Casimir bounds for Mn₆Ni₄ as a 10-site fragment of the honeycomb lattice

Sites 1, 4, 6, 10 are Ni²⁺ (s = 1); sites 2, 3, 5, 7, 8, 9 are Mn²⁺ (s = 5/2). H = Σ J Sᵢ·Sⱼ over 10 bonds (model values, cm⁻¹):
J = 4 on 1–2, 4–7
J = 3 on 2–3, 7–8
J = 2 on 3–4, 3–6, 5–6, 6–9, 7–10, 9–10
Bound E₀, the lowest of its 3,779,136 energies, by splitting H into solvable pieces.

Bounds are rounded outwards (lower ones down, upper ones up). Gaps, the slack and its shares come from the printed numbers.

If H is a sum of pieces, E₀ is at least the sum of their lowest eigenvalues. S(A) sums the spins on the sites A, so S(A)² = Σ s(s+1) + 2Σ Sᵢ·Sⱼ. Two such spins of sizes a and b, coupled to c (written a ⊗ b → c), have S(A)·S(B) = [c(c+1) − a(a+1) − b(b+1)]/2.

Minimizing each bond, E₀ ≥ −2×4×1×(5/2 + 1) − 2×3×(5/2)×(5/2 + 1) − 6×2×1×(5/2 + 1) = −122.5. That would need S₃·S(2,4,6) = −8.75 − 2×3.5 = −15.75, below its minimum −13.75.

A star is a site with some of its neighbours. A linear program shares the couplings among stars:
  2 S₆·S(3,5,9) ≥ −2×1×(15/2 + 1) = −17
  3 S₂·S(1,3) ≥ −3×(5/2)×(7/2 + 1) = −33.75
  S₄·S(3,7) ≥ −1×(5 + 1) = −6
  3 S₇·S(4,8) ≥ −3×(5/2)×(7/2 + 1) = −33.75
  2 S₁₀·S(7,9) ≥ −2×1×(5 + 1) = −12
  S₁·S₂ ≥ −1×(5/2 + 1) = −3.5
  S₃·S₄ ≥ −1×(5/2 + 1) = −3.5
Pairs in several pieces get their full J: 3 + 1 = 4 on 1–2, 4–7; 2×1 = 2 on 3–4. So E₀ ≥ −17 − 33.75 − 6 − 33.75 − 12 − 3.5 − 3.5 = −109.5.

Any state's mean energy bounds E₀ from above. A collinear state with 2, 4, 6, 8, 10 down satisfies every bond and gives −2×18.75 − 2×10 − 6×5 = −87.5. In a coupled state Sᵢ acts as gᵢS(A) (projection theorem), with g = 1 at first. Joining A to B adds the energy K times the product S(A)·S(B), where K = Σ J gᵢgⱼ over the bonds between them:
  Align S(1,3) to 7/2: g = 2/7 for s = 1 and 5/7 for s = 5/2.
  Align S(4,8,10) to 9/2: g = 2/9 for s = 1 and 5/9 for s = 5/2.
  Align S(5,9) to 5: g = 1/2.
  S(1,3) with S₂, 7/2 ⊗ 5/2 → 1: product (2 − 15.75 − 8.75)/2 = −11.25, K = 4×(2/7) + 3×(5/7) = 23/7, energy −1035/28; g scales by (15.75 − 11.25)/2 = 9/4 and −5/4.
  S(1,2,3) with S(5,9), 1 ⊗ 5 → 6: product (42 − 2 − 30)/2 = 5, K = 0, energy 0; g scales by (2 + 5)/42 = 1/6 and 5/6.
  S(4,8,10) with S₇, 9/2 ⊗ 5/2 → 2: product (6 − 24.75 − 8.75)/2 = −13.75, K = 4×(2/9) + 3×(5/9) + 2×(2/9) = 3, energy −41.25; g scales by (24.75 − 13.75)/6 = 11/6 and −5/6.
  S(1,2,3,5,9) with S(4,7,8,10), 6 ⊗ 2 → 4: product (20 − 42 − 6)/2 = −14, K = 2×(15/56)×(11/27) + 2×(11/27)×(5/12) = 1265/2268, energy −1265/162; g scales by (42 − 14)/20 = 7/5 and −2/5.
  S(1…5,7,8,9,10) with S₆, 4 ⊗ 1 → 3: product (12 − 20 − 2)/2 = −5, K = 2×(3/8) + 2×2×(7/12) = 37/12, energy −185/12.
So E₀ ≤ −1035/28 − 41.25 − 1265/162 − 185/12 < −101.43, with S = 3.

method | certified E₀ | relative gap to −104.78
10 bonds | ≥ −122.50 | 17%
+ 16 stars | ≥ −109.50 | 4.5%
+ mixtures of S(A)², S(B)², S(A)·S(B) (3 s) | ≥ −109.50 | 4.5%
SDP, ⟨O†O⟩ ≥ 0 for O linear in the spins (45 moments, <0.1 s) | ≥ −136.17 | 30%
SDP, O quadratic (1080 moments, 0.9 s) | ≥ −105.07 | 0.28%
collinear | ≤ −87.50 | 16%
coupled | ≤ −101.43 | 3.2%
matrix-product state (80 multiplets kept, S = 3, 2 s) | ≤ −104.78 | 0

Uncertified ⟨Sᵢ·Sⱼ⟩ in the matrix-product state (coupled state in brackets): −3.36 (−3.21) on 1–2, −7.65 (−8.04) on 2–3, −2.53 (−1.53) on 3–4, −2.48 (−1.88) on 3–6, −3.01 (−3.06) on 4–7, −2.84 (−2.92) on 5–6, −2.80 (−2.92) on 6–9, −7.90 (−7.64) on 7–8, −2.50 (−3.06) on 7–10, −3.16 (−2.38) on 9–10. The last split's slack, −104.78 + 109.5 = 4.72, divides among its pieces by how far their means in that state (from unrounded correlations) exceed their minima:
piece | mean | minimum | share
3 S₇·S(4,8) | −32.73 | −33.75 | 22%
S₃·S₄ | −2.53 | −3.5 | 21%
2 S₆·S(3,5,9) | −16.25 | −17 | 16%
3 S₂·S(1,3) | −33.05 | −33.75 | 15%
2 S₁₀·S(7,9) | −11.32 | −12 | 14%
S₄·S(3,7) | −5.54 | −6 | 10%
S₁·S₂ | −3.36 | −3.5 | 3%
Rounding makes the shares total 101%.